Two electrons in a plane and a fixed charge of −0.5 in a trap, odd under reflection: finding a lower bound with a short, complete proof

Electrons 1 and 2 move in the xy plane around a fixed centre of charge −0.5. Their distances from it are a and b, and from each other u, and ∇ acts on the coordinates of both. A harmonic trap of frequency 2 pulls both towards the centre. E is the lowest level with orbital angular momentum 0 whose spatial wave function is odd under y → −y. In atomic units
  H = −∇²/2 + V, with V = 1/(2a) + 1/(2b) + 1/u + 2a² + 2b².
A large variational calculation gives E ≈ 10.04200 (computed). The task is to prove a lower bound without a basis set.

The configurations are |a − b| ≤ u ≤ a + b. The cosines of the triangle's angles at 1, 2 and the centre are c₁ = (a² + u² − b²)/(2au), c₂ = (b² + u² − a²)/(2bu) and c = (a² + b² − u²)/(2ab). The Cartesian coordinates x₁, y₁, x₂, y₂ are measured from the centre. The lowest state is unique and has no nodes beyond those that its symmetry forces, so it is χ times a function of a, b and u that is symmetric in a and b, where χ = x₁y₂ − y₁x₂. As ∇²χ = 0, ∇²(χf) = χΔf, where Δf = ∇²f + 2∇χ·∇f/χ. Then
  |∇a|² = 1, |∇b|² = 1, |∇u|² = 2, ∇a·∇b = 0, ∇a·∇u = c₁, ∇b·∇u = c₂, Δa = 3/a, Δb = 3/b, Δu = 6/u.

The local energy of φ = χ exp(−S) is
  W = Hφ/φ = V + ΔS/2 − |∇S|²/2.
For any state ψ of this form, integration by parts gives ⟨ψ|H − W|ψ⟩ = ∫|∇ψ − ψ∇φ/φ|²/2 ≥ 0, so E ≥ inf W (Barta's inequality). Here S must be finite inside the region. It may have cusps, but no kink across a surface, which would add a delta function to W. To be checked by hand, the proof must be short, so allow at most 45 terms in the numerator of W minus a constant, as one fraction in a, b and u. Limits are for ε → 0⁺. Proved bounds are rounded outwards.

A beam search adds simple terms to S one at a time, within that limit, with constants sized from the variational calculation. At each step it keeps up to three forms of S, judged by their gap to the computed E and the length of the numerator, and in all it tries about 35. The steps below retrace the winning form, and show in hindsight that all but the last fall short of the final bound. Each new term is compared with others that are picked afterwards, from those that do clearly worse, or from the best few of those that are too long for the search.

Start with S = α(a + b) + β(a² + b²), for which
  W = (3α + 1)/(2a) + (3α + 1)/(2b) + 1/u + 8β + 2a² + 2b² − (α + 2βa)²/2 − (α + 2βb)²/2.
A search over simple configurations finds a few that bound inf W from above.
  At a = 1.25, b = 0.75, u = 2 (in line on opposite sides of the centre), W is W₁ = −α² − 4αβ − 17β²/4 + 16α/5 + 8β + 349/60.
  At a = 1.5, b = 0.5, u = 2 (in line on opposite sides of the centre), W is W₂ = −α² − 4αβ − 5β² + 4α + 8β + 41/6.
So inf W ≤ 2W₁/3 + W₂/3 = −α² − 4αβ − 9β²/2 + 52α/15 + 8β + 277/45 = 2189/225 − (15α + 30β − 26)²/225 − (15β − 16)²/450. Whatever the coefficients, that is at most 9.73.

Some candidates for a term γf, with all the coefficients optimized (computed):
  f | terms in the numerator | best γ | inf W
  ln(5 + a² + b²) | 34 | 0.17 | 9.71
  ln(3 + a − b + u) + ln(3 − a + b + u) | 115 | −0.35 | 9.95
  u | 15 | −0.16 | 9.88
Another candidate within the limit, ln(1 + u²), does better at this step. But the winning form has f = u, for which Δf = 6/u, so that S = α(a + b) + β(a² + b²) + γu.
The optimum has α ≈ −0.150, β ≈ 1.00 and γ ≈ −0.155. To leave room to round the coefficients, aim for E ≥ 9.87. No short proof of that is found, so settle for E ≥ 9.8. The best bound proved along the way is E ≥ 9.87, with S = −(a + b)/6 + a² + b² − u/6, but its proof is not short enough to check by hand.

Round the coefficients to fractions one at a time, optimizing the rest again. Repeat with larger denominators, and keep the shortest proof found. With S = −(a + b)/8 + a² + b² − u/8,
  ∂S/∂a = 2a − 1/8
  ∂S/∂b = 2b − 1/8
  ∂S/∂u = −1/8
  ΔS = −3/(8a) − 3/(8b) − 3/(4u) + 16
Multiply W − 9.8 by D = 640abu, which is positive, one part at a time:
  D(V − 9.8) = 640ab + 320au + 320bu − 6272abu + 1280a³bu + 1280ab³u
  DΔS/2 = −240ab − 120au − 120bu + 5120abu
  D|∇S|²/2 = 5abu(16a − 1)² − 5b(16a − 1)(a² − b² + u²) + 5abu(16b − 1)² − 5a(16b − 1)(−a² + b² + u²) + 10abu
    = −5a³ + 5a²b + 5ab² + 20abu + 5au² − 5b³ + 5bu² − 160a²bu − 160ab²u − 160abu² + 1280a³bu + 1280ab³u
  N = D(W − 9.8) = 400ab + 200au + 200bu + 5a³ − 5a²b − 5ab² − 1172abu − 5au² + 5b³ − 5bu² + 160a²bu + 160ab²u + 160abu²
W is lowest near a = 1.1, b = 1.1, u = 1.6, so try simple squares, including some that are small there, along with factors that can't be negative in any configuration, and choose among them by linear programming:
  N = 40ab(3 − 2u)² + 3au(7 − 6b)² + 11bu(6 − 5a)²/3 + 68bu(1 − a)² + 52au(1 − b)² + 5a(a + b − u)(a − b + u) + 5b(a + b − u)(−a + b + u) + 40ab + au + a²bu/3
In the final forms, every term is a product of squares and of factors that are nonnegative in the allowed ranges, so W ≥ 9.8 everywhere, and E ≥ 9.8.